Gap of a valence-bond solid of spin 2

An infinite chain repeats the sites A, B, of spins 2, 2. H = Σhᵢ has P(4) on AB and 2P(2) + 2P(3) + 3P(4) on BA, where P(J) projects two neighbours on total spin J. Bound the bulk gap Δ.

All bounds are rounded outwards (lower ones down, upper ones up). The percentage width comes from the printed bounds, as does the factor after “at least”, which is rounded down.

The ground state Ω has n = 1, 3 spin-½ singlets on AB, BA, which caps J at 3, 1, and is unique by the AKLT argument. With x = Sᵢ·Sᵢ₊₁:
AB: J = 0, 1, 2, 3, 4 has x = −6, −5, −3, 0, 4, so h = (x + 6)(x + 5)(x + 3)x/2520
BA: J = 0, 1, 2, 3, 4 has x = −6, −5, −3, 0, 4, so h = (x + 6)(x + 5)(29x² − 137x + 168)/2520

Upper bounds. The single mode ΣuᵢSᵢᶻΩ is orthogonal to Ω. Sᵢᶻ raises a bond's total spin J by at most 1, so the bond costs K|uᵢ − uᵢ₊₁|², with K the product of the top J's probability, the mean squared matrix element and the first penalty. Correlations are ⟨SᵢᶻSⱼᶻ⟩ = (Sᵢ+1)(Sⱼ+1)/3 times −n/(n+2) for each bond between.
bond | J: probability | squared element | K | −n/(n+2)
AB | 0: 1/10, 1: 27/100, 2: 7/20, 3: 7/25 | 3 → 4: 3/7 | 3/25 | −1/3
BA | 0: 2/5, 1: 3/5 | 1 → 2: 7/6 | 7/5 | −3/5
For uᵢ = (−1)ⁱ a cell has energy 152/25 and squared norm 14, so Δ ≤ 76/175. Optimizing a plane wave that alters Ω's matrix-product tensors on 1, 2, 3 sites (10, 62, 202 parameters, 0.2 s) gives Δ ≤ 0.251, 0.217, 0.214 at a phase per cell of 0. On 2 sites, waves with Sᶻ = 0, 1, 2 give 0.217, 0.217, 0.572.

On three sites the penalized spins of the two bonds overlap by 6j symbols. The lowest sectors of h₁ + h₂ with several states in which both bonds can be penalized:
sites | total spin | bond spins | overlaps | least nonzero level
ABA | 2 | 4 × 2,3,4 | [[6√5/35,3√7/70,1/70]] | (E − 2)(4900E³ − 29400E² + 52331E − 24696) = 0, E = 0.7451
ABA | 3 | 4 × 2,3,4 | [[3√10/14,√21/14,1/14]] | (E − 2)(196E³ − 1176E² + 1931E − 504) = 0, E = 0.3201
ABA | 4 | 4 × 2,3,4 | [[√110/14,√77/14,3/14]] | 2
ABA | 5 | 4 × 3,4 | [[√3/2,1/2]] | 5/2
BAB has the same least levels as ABA.
Over all sectors, listed or not, the nonzero levels are at least 0.32 on ABA and BAB. As H² ≥ Σ(hᵢ + hᵢ₊₁)² − Σhᵢ², and h² is at most its largest weight times h, H² ≥ γH holds with γ, set by BA, equal to 0.32 + 0.32 − 3, which is not positive.

Lower bounds. Let εₘ be the least nonzero level of m consecutive terms with open ends. Terms more than 1 apart commute, so their products are ≥ 0, and ‖h‖ ≤ 3. Squaring the block and adding its translates, as Knabe did, then gives Δ ≥ (mεₘ − 3)/(m − 1), which no length below makes positive. More flexibly, a semidefinite program makes Σᵢⱼhᵢhⱼ/(m − |i − j|) − γΣhᵢ/m + Y⊗1 − 1⊗Y ≥ 0 on the block, where Y acts on the excited states of m − 1 terms, within each total spin. Over all translates Y cancels and only distant products are missing, so H² ≥ γH and Δ ≥ γ.
m | largest matrix | εₘ ≥ | its total spin and sites | unknowns in Y | γ | seconds
2 | 5 | 0.3200 | 3, ABA | 4 | fails (≈ −0.70) | 0.03
3 | 17 | 0.2861 | 1, BABA | 68 | 0.0875 | 0.1
4 | 70 | 0.2637 | 3, ABABA | 1103 | 0.201 | 1
5 | 295 | 0.2591 | 4, ABABAB | – | not run | 0.5

What mattered at m = 4. Each version of that inequality is limited by a worst block state (uncertified), whose products at distance 0, 1, … add up to about the best γ, in units of its energy. With Y = 0 it has 18, 32, 32, 18% of its energy on successive terms (averaged over degenerate states), whereas Y forces equal shares, on average over where the block starts.
version | % of its energy in the leading parts of h | products by distance | γ
Y = 0 | AB(4): 67, BA(2): 30, BA(3): 3, the rest: <1 | 1.331, −1.511, 0.164, 0.002 | none
no products beyond distance 1 | AB(4): 65, BA(2): 30, BA(3): 5, the rest: <1 | 1.349, −1.509 | none
full | AB(4): 71, BA(2): 27, BA(3): 2, the rest: <1 | 1.292, −1.270, 0.175, 0.005 | 0.201

So 0.201 ≤ Δ ≤ 0.214, a width of 6.1% of the upper bound. The bound from the best explicit u above is too high by a factor of at least 2.0.